Two strictly correlated electrons in a triple dot

In the continuous plane, the density ρ is a sum of normalized Gaussians ∝ exp(−a|r − R|²) with centres R on the z axis: weight 0.8 with a = 1 at z = 0, weight 0.4 with a = 4 at z = 4 and weight 0.8 with a = 2 at z = 5.5. At distance d the two electrons repel with 1/d. V is the least mean repulsion of any plan, a joint distribution of their positions with density ρ.

Bounds on V are rounded outwards (lower ones down, upper ones up). Percentages come from the printed numbers.

Let s be the distance from the z axis. Each electron has ⟨z⟩ = 3, a variance of 6.63 in z, and ⟨s²⟩ = 0.325. The mean d² is at most 4(6.63 + 0.325), which would need a fixed centre of mass. As 1/d is falling and convex in d², V ≥ 0.189, which misses by 19% of V (in percentages, the best upper bound below stands for V). Independent electrons would repel by 0.805 (uncertified).

Putting them on opposite sides of the axis keeps ρ and maximizes d² = (z − z′)² + (s + s′)², which leaves a transport problem in the half-plane of (z, s). On a mesh, a plan that pairs cells gives an upper bound. A bilinear Kantorovich potential with u(r) + u(r′) ≤ 1/d everywhere gives V ≥ ∫ρu. Both allow for the curvature of 1/d, at most 2/d³, inside the cells, and for the density beyond the mesh.
cells | V ≥ | V ≤ | gap/V | time
18×6 | 0.2126 | 0.2349 | 9.6% | 0.2 s
30×10 | 0.2284 | 0.2329 | 1.9% | 0.3 s
48×16 | 0.23096 | 0.23231 | 0.58% | 2 s
72×24 | 0.23157 | 0.23209 | 0.22% | 21 s
108×36 | 0.231771 | 0.231994 | 0.096% | 180 s

Moving the dots, with their shapes fixed (72×24 cells):
centres | V ≥ | V ≤
0, 1, 1.375 | 0.5802 | 0.5825
0, 2, 2.75 | 0.3946 | 0.3958
0, 6, 8.25 | 0.1647 | 0.1651

The rest is uncertified, from the finest mesh. For an electron at a given z, the table has the density per unit length, the mean number to its left, its partner's mean position and distance, u on and off the axis, and half the Hartree potential on the axis, which an independent partner would give. Only the potentials' slopes are comparable.
z | per length | number to the left | partner's z | distance | u, s = 0 | u, s = 0.4 | ½v_H
−1 | 0.17 | 0.06 | 4.1 | 5.2 | −0.069 | −0.070 | 0.56
0 | 0.45 | 0.40 | 5.2 | 5.3 | −0.032 | −0.033 | 0.83
1 | 0.17 | 0.74 | 5.7 | 4.9 | 0.006 | 0.004 | 0.61
2 | 0.01 | 0.80 | 5.8 | 4.0 | 0.056 | 0.054 | 0.44
3 | 0.01 | 0.80 | 5.9 | 3.0 | 0.141 | 0.135 | 0.52
4 | 0.46 | 1.00 | 0.8 | 4.7 | 0.269 | 0.265 | 1.10
5 | 0.40 | 1.33 | −0.02 | 5.2 | 0.232 | 0.230 | 1.09
6 | 0.39 | 1.87 | 3.5 | 2.6 | 0.191 | 0.184 | 0.96

The plan has a correlation coefficient of −0.63 along the axis and −0.82 across it. Its mean d² is 22.75, against the limit of 27.8, and d has mean 4.655 and spread 1.0. With 0.80 electrons below z = 2, both lie on one side of it with probability 0.20; the least possible is 0.20, and independence gives 0.52.